A nuclear rotor with two frozen quasiparticles at spin 17: bounds from sums of squares

A rigid core with rotational constants a_k = 3, 1, 6 carries a fixed angular momentum j = (11/2, 0, 11/2). Its energy is Σ a_k (S_k − j_k)², less the constant 272.25. On the 35 states of S = 17, with [S_x, S_y] = iS_z,
H = 3 S_x² + S_y² + 6 S_z² − 33 S_x − 66 S_z.
Bound the lowest eigenvalue E.

Bounds are rounded outwards (lower ones down, upper ones up). Gaps and percentages come from the printed numbers, unless stated otherwise.

A coherent state along the unit vector n has ⟨S_x²⟩ = 280.5 n_x² + 8.5, so ⟨H⟩ = 841.5 n_x² + 280.5 n_y² + 1683 n_z² − 561 n_x − 1122 n_z + 85. At n = (0.5, √0.59, 0.4), E ≤ 0.85. At the unrounded minimum the curvatures of ⟨H⟩/S are 44.853 and 143.25, so harmonic fluctuations would lower its 0.850 by (√143.25 − √44.853)²/4, to −6.097 (uncertified). With m the projection on the unrounded best n, the states m = 16 and 15 lie 94.0 and 185 above m = 17, and |⟨17|H|15⟩| ≈ 35.3. Mixing m ≥ 15 gives E ≤ −5.732, m ≥ 13 gives E ≤ −6.611, m ≥ 9 gives E ≤ −6.898 and m ≥ 1 gives E ≤ −6.930.

Berezin–Lieb. H is an integral over coherent-state projectors, which resolve the identity, of a function found by S_x → 18 n_x and S_x² → 18·18.5 n_x² − 9. So E is at least that function's minimum on the sphere. The function is 999 n_x² + 333 n_y² + 1998 n_z² − 594 n_x − 1188 n_z − 90. Adding −333 (n² − 1) and completing squares, E ≥ −90 + 333 − 297²/666 − 594²/1665 ≥ −101.36.

Real squares. Adding −1 times the Casimir S_x² + S_y² + S_z² = 306 gives H − 306 = 2 S_x² + 5 S_z² − 33 S_x − 66 S_z. Completing each square, E ≥ 306 − 16.5²/2 − 33²/5 ≥ −47.93. Equality would need the sharp values S_x = 8.25 and S_z = 6.6, against ΔS_y ΔS_z ≥ |⟨S_x⟩|/2 = 4.125.

Complex squares are positive too, and bring in the commutators:
A = 2.002 S_x − 16.45, A†A = 4.008004 S_x² − 65.8658 S_x + 270.6025,
B = 5.002 S_z − 0.1 iS_y − 33, B†B = 0.01 S_y² + 25.020004 S_z² − 0.5002 S_x − 330.132 S_z + 1089.
With −0.998 times the Casimir,
H − 305.388 = 2.002 S_x² + 0.002 S_y² + 5.002 S_z² − 33 S_x − 66 S_z = A†A/2.002 + B†B/5.002 + r S_y² − 16.45²/2.002 − 33²/5.002,
where r = 0.002 − 0.1²/5.002 ≈ 8.0×10⁻⁷ > 0. So E ≥ 305.388 − 16.45²/2.002 − 33²/5.002 ≥ −47.50.

Diagonalization gives E ≤ −7.168, which is about 8.02 below the best coherent state's 0.850. Gaps are shares of that 8.02. The ground state's unrounded moments give ⟨A†A/2.002⟩ ≈ 22, ⟨B†B/5.002⟩ ≈ 18 and ⟨r S_y²⟩ ≈ 0.00013. The harmonic estimate is too high by 13%. The best sums of squares of polynomials of degree d in the spin give these bounds, beside the (uncertified) moments of their dual solutions. Each row has its own certificate, which isn't printed, so d = 1 can beat the rounded squares above.
d | operators | E ≥ | gap | ⟨S_x²⟩ | ⟨S_y²⟩ | ⟨S_z²⟩ | ⟨S_x⟩ | ⟨S_z⟩ | time
1 | 4 | −47.378 | 501% | 67.50 | 194.95 | 43.55 | 8.21 | 6.59 | 20 ms
2 | 9 | −8.781 | 20% | 91.34 | 165.31 | 49.35 | 8.98 | 6.79 | 60 ms
3 | 16 | −7.381 | 2.7% | 90.18 | 166.16 | 49.67 | 8.92 | 6.78 | 0.2 s
4 | 25 | −7.187 | 0.24% | 89.86 | 166.45 | 49.69 | 8.90 | 6.78 | 0.4 s
exact | – | −7.169 | – | 89.88 | 166.43 | 49.69 | 8.90 | 6.78 | –

For other spins, with the linear terms multiplied by S/17, the energy, that scale and each method's gap are below. The row S = 17 uses the figures above, and the others unrounded ones.
S | E ≤ | scale | Berezin–Lieb | real squares | d = 1 | d = 2
4 | 7.46 | 4.15 | 549% | 170% | 160% | 0.17%
17/2 | 10.42 | 6.07 | 774% | 299% | 291% | 7.3%
17 | −7.16 | 8.02 | 1174% | 508% | 501% | 20%
34 | −142.48 | 14.7 | 1268% | 568% | 564% | 12%
68 | −803.30 | 28.6 | 1289% | 586% | 584% | 5.7%